Spectral gap of a quantum graph with eleven vertices and 19 wires

The wires are AD, AI, BF, BH, CE, CK, DF, EG, FG, FI, GJ, HI, HJ of length 1; AB, AC, DG, DI, EH, EJ of length 2. The Hamiltonian is −d²/dx², with ψ continuous and outgoing slopes that add up to zero at each vertex, so λ₁ = 0. Bound the gap λ₂. How far does it fall when a wire is cut at its midpoint?

Bounds are rounded outwards (lower ones down, upper ones up). Percentages and ratios come from the printed bounds.

Cutting CK disconnects the graph, so rearrangement compares it only with an interval of the same length 25 (Nicaise): λ₂ ≥ π²/625 ≥ 0.0157.

From above, take ψ linear on each wire, with A = −2, B = −3, C = 7, D = −3, E = 4, F = −3, G = 0, H = −1, I = −3, J = 1, K = 9.

wire | ℓ | ∫ψ′² | ∫ψ | ∫ψ²
AB | 2 | 1/2 | −5 | 38/3
AC | 2 | 81/2 | 5 | 26
AD | 1 | 1 | −5/2 | 19/3
AI | 1 | 1 | −5/2 | 19/3
BF | 1 | 0 | −3 | 9
BH | 1 | 4 | −2 | 13/3
CE | 1 | 9 | 11/2 | 31
CK | 1 | 4 | 8 | 193/3
DF | 1 | 0 | −3 | 9
DG | 2 | 9/2 | −3 | 6
DI | 2 | 0 | −6 | 18
EG | 1 | 16 | 2 | 16/3
EH | 2 | 25/2 | 3 | 26/3
EJ | 2 | 9/2 | 5 | 14
FG | 1 | 9 | −3/2 | 3
FI | 1 | 0 | −3 | 9
GJ | 1 | 1 | 1/2 | 1/3
HI | 1 | 4 | −2 | 13/3
HJ | 1 | 4 | 0 | 1/3
all | 25 | 231/2 | −9/2 | 238

With its mean removed, λ₂ ≤ (231/2)/(238 − (−9/2)²/25) = 11550/23719 ≤ 0.4870.

On all such functions, ∫ψ′² − 0.48∫ψ² has the diagonal (2.04, 1.86, 1.86, 2.04, 2.04, 3.36, 2.7, 2.7, 2.7, 1.86, 0.84) and the off-diagonals −1.08 for ℓ = 1 and −0.66 for ℓ = 2. Of its pivots 2.04, 1.65, 1.62, 1.30, 1.27, 1.14, −2.71, 3.82, 7.22, 0.903, 0.012, one is negative, so these functions' gap exceeds 0.48. The rest of a general ψ vanishes at the vertices, adds its energy without a cross term, and costs at least π²/4. By Cauchy–Schwarz, 1/λ₂ ≤ 1/0.48 + 4/π², so λ₂ ≥ 0.4018. Dividing the wires into equal elements, the same two arguments give:

length | nodes | lower | upper | width/upper | time
1 | 17 | 0.444 | 0.466 | 4.7% | 1 ms
1/2 | 42 | 0.4480 | 0.4532 | 1.1% | 2 ms
1/4 | 92 | 0.4487 | 0.4500 | 0.29% | 5 ms
1/8 | 192 | 0.44889 | 0.44921 | 0.071% | 20 ms

On a wire of length ℓ, a solution of energy k² is fixed by its end values, which allows an exact count. The number of levels below k² is Σ⌊kℓ/π⌋ plus the number of negative Gaussian pivots of the vertex matrix with diagonal Σ cot kℓ and off-diagonals −1/sin kℓ.

Here every kℓ is below π, so only the pivots count.

k | pivots, A to K | count
0.67003 | 2.99, 2.41, 2.36, 1.83, 1.79, 1.44, −6.64, 5.26, 9.90, 1.18, 3.8×10⁻⁵ | 1
0.67004 | 2.99, 2.41, 2.36, 1.83, 1.79, 1.44, −6.64, 5.26, 9.90, 1.18, −3.4×10⁻⁵ | 2

The count alone gives 0.448940 ≤ λ₂ ≤ 0.448954, and its lower bound is 29 times the first one.

A cut only removes a constraint, so it cannot raise λ₂. The same count is repeated for each wire that lies on a loop.

cut | trial ψ at its vertices | new λ₂ ≥ | new λ₂ ≤ | change of midpoint
AC | −2, 7 | 0.22179 | 0.22180 | −51%
EH | 4, −1 | 0.35899 | 0.35900 | −20%
EG | 4, 0 | 0.32255 | 0.32256 | −28%
CE | 7, 4 | 0.17940 | 0.17941 | −60%
DG | −3, 0 | 0.37574 | 0.37575 | −16%
EJ | 4, 1 | 0.40611 | 0.40612 | −9.5%
FG | −3, 0 | 0.35171 | 0.35172 | −22%
BH | −3, −1 | 0.37754 | 0.37755 | −16%
HI | −1, −3 | 0.35982 | 0.35983 | −20%
HJ | −1, 1 | 0.37506 | 0.37507 | −16%
AB | −2, −3 | 0.44037 | 0.44038 | −1.9%
AD | −2, −3 | 0.40478 | 0.40479 | −9.8%
AI | −2, −3 | 0.42638 | 0.42639 | −5.0%
GJ | 0, 1 | 0.42293 | 0.42294 | −5.8%
BF | −3, −3 | 0.44861 | 0.44862 | −0.07%
DF | −3, −3 | 0.44329 | 0.44330 | −1.3%
DI | −3, −3 | 0.44794 | 0.44795 | −0.22%
FI | −3, −3 | 0.44851 | 0.44852 | −0.1%

Among these, the largest fall is 60%, for CE.